Testing a bound from the variance for a sextic single well

(a) A particle on the line has H = −d²/dx² + V with V = x⁶ − x³ (ħ²/2m = 1). E₀ is its lowest energy. The state ψ = φ = e^(−x²) has mean energy η and variance σ². Let C = η − σ²/4, which is Temple's formula with the gap above φ in the harmonic problem whose lowest state is φ. Prove or refute the claim E₀ ≥ C.
(b) A particle on the line has H = −d²/dx² + V with V = x⁶ − 4x³ (ħ²/2m = 1). The state ψ = φ = e^(−3x²/2) has mean energy η and variance σ². Let C = η − σ²/6, which is Temple's formula with the gap above φ in the harmonic problem whose lowest state is φ. The rest is as in (a).

Bounds are rounded outwards (lower ones down, upper ones up), energy variances are rounded up, and in the proof C is rounded towards E₀. Percentages come from the rounded numbers as printed.

(a) For ψ = φ = e^(−x²), (H − 1)ψ = (x⁶ − x³ − 4x² + 1)φ. Averaging over the normalized φ², x is Gaussian with mean 0 and variance 1/4, so ⟨x²⟩ = 1/4, ⟨x³⟩ = 0, ⟨x⁴⟩ = 3/16, ⟨x⁵⟩ = 0, ⟨x⁶⟩ = 15/64, ⟨x⁸⟩ = 105/256, ⟨x⁹⟩ = 0 and ⟨x¹²⟩ = 10395/4096. Then
  (ψ, (H − 1)ψ) = ⟨x⁶ − x³ − 4x² + 1⟩ = 15/64 − 1 + 1 = 15/64
  ‖(H − 1)ψ‖² = ⟨x¹² − 2x⁹ − 8x⁸ + 3x⁶ + 8x⁵ + 16x⁴ − 2x³ − 8x² + 1⟩ = 10395/4096 − 105/32 + 45/64 + 3 − 2 + 1 = 8027/4096
so η = 1 + 15/64 = 79/64 and σ² = 8027/4096 − (15/64)² = 3901/2048. So C = 79/64 − (3901/2048)/4 = 6211/8192 < 0.759. Temple's inequality would need a proof that the rest of the spectrum lies above 79/64 + 4 = 335/64.

For real W(x), integrating ‖ψ′ + Wψ‖² by parts gives H = A†A + U, with A = d/dx + W and U = V + W′ − W². As A†A ≥ 0, E₀ ≥ inf U, and a number lies under U if the difference can be written with no negative term. With W = kx³ + bx + a, U = (1 − k²)x⁶ − 2bkx⁴ − (2ak + 1)x³ + (3k − b²)x² − 2abx + b − a², and inf U is largest near a = −0.222, b = 0.985 and k = 0.559. For W = x³/2 + 15x/16 − 3/16,
  W′ = 3x²/2 + 15/16 and W² = x⁶/4 + 15x⁴/16 − 3x³/16 + 225x²/256 − 45x/128 + 9/256
  U = 3x⁶/4 − 15x⁴/16 − 13x³/16 + 159x²/256 + 45x/128 + 231/256
  U − 13/16 = (x + 1/4)²[(x − 1)²[(3/4)(x + 3/4)² + 863/4288] + (343/4288)(x − 165/98)²] + (117/7168)(x − 3/2)² ≥ 0
so E₀ ≥ 13/16 > 0.812. That exceeds C, so the claim is true here.

Upper bound. The mean energy of any trial state is at least E₀. Take ψ = φ = e^(−(x − 1/6)²), so that ψ′/φ = 1/3 − 2x. Averaging over the normalized φ², x is Gaussian with mean 1/6 and variance 1/4, so ⟨x⟩ = 1/6, ⟨x²⟩ = 5/18, ⟨x³⟩ = 7/54 and ⟨x⁶⟩ = 3679/11664. Then
  kinetic = ⟨4x² − 4x/3 + 1/9⟩ = 10/9 − 2/9 + 1/9 = 1
  potential = ⟨x⁶ − x³⟩ = 3679/11664 − 7/54 = 2167/11664
and E₀ ≤ 1 + 2167/11664 = 13831/11664 < 1.186.

So 0.812 ≤ E₀ ≤ 1.186, a gap of 28% of the zero-point energy (1.33). Numerically (uncertified) E₀ ≈ 1.0806. On the same scale the lower bound misses it by 20%, and the upper by 7.9%. C ≈ 0.7582 lies below the numerical E₀ by 24% of that scale. The next level is near 4.24, against η ≈ 1.23.

(b) For ψ = φ = e^(−3x²/2), (H − 2)ψ = (x⁶ − 4x³ − 9x² + 1)φ. Averaging over the normalized φ², x is Gaussian with mean 0 and variance 1/6, so ⟨x²⟩ = 1/6, ⟨x³⟩ = 0, ⟨x⁴⟩ = 1/12, ⟨x⁵⟩ = 0, ⟨x⁶⟩ = 5/72, ⟨x⁸⟩ = 35/432, ⟨x⁹⟩ = 0 and ⟨x¹²⟩ = 385/1728. Then
  (ψ, (H − 2)ψ) = ⟨x⁶ − 4x³ − 9x² + 1⟩ = 5/72 − 3/2 + 1 = −31/72
  ‖(H − 2)ψ‖² = ⟨x¹² − 8x⁹ − 18x⁸ + 18x⁶ + 72x⁵ + 81x⁴ − 8x³ − 18x² + 1⟩ = 385/1728 − 35/24 + 5/4 + 27/4 − 3 + 1 = 8233/1728
so η = 2 − 31/72 = 113/72 and σ² = 8233/1728 − (31/72)² < 4.58. Exactly, σ² = 11869/2592, so C = 113/72 − (11869/2592)/6 = 12539/15552 > 0.80. Temple's inequality would need a proof that the rest of the spectrum lies above 113/72 + 6 = 545/72.

Take ψ = φ = e^(−2(x − 1)²), so that ψ′/φ = 4 − 4x. Averaging over the normalized φ², x is Gaussian with mean 1 and variance 1/8, so ⟨x⟩ = 1, ⟨x²⟩ = 9/8, ⟨x³⟩ = 11/8 and ⟨x⁶⟩ = 1847/512. Then
  kinetic = ⟨16x² − 32x + 16⟩ = 18 − 32 + 16 = 2
  potential = ⟨x⁶ − 4x³⟩ = 1847/512 − 11/2 = −969/512
and E₀ ≤ 2 − 969/512 = 55/512 < 0.11. That is less than C, so the claim is false.

A valid lower bound. With W = bx³ + a, U = (1 − b²)x⁶ − (2ab + 4)x³ + 3bx² − a², and inf U is largest near a = −0.841 and b = 0.850. For W = 7x³/8 − 7/8,
  W′ = 21x²/8 and W² = 49x⁶/64 − 49x³/32 + 49/64
  U = 15x⁶/64 − 79x³/32 + 21x²/8 − 49/64
  U + 49/64 = 15x⁶/64 − 79x³/32 + 21x²/8 = x²(x − 4/3)²[(15/64)(x + 4/3)² + 7/12] + (1/4)x²(x − 263/144)² + 1103x²/82944 ≥ 0
so E₀ ≥ −49/64 > −0.77.

So −0.77 ≤ E₀ ≤ 0.11, a gap of 24% of the zero-point energy (3.62). Numerically (uncertified) E₀ ≈ −0.382. On the same scale the lower bound misses it by 11%, and the upper by 14%. C ≈ 0.806 lies above the numerical E₀ by 33% of that scale. The next level is near 2.99, against η ≈ 1.57.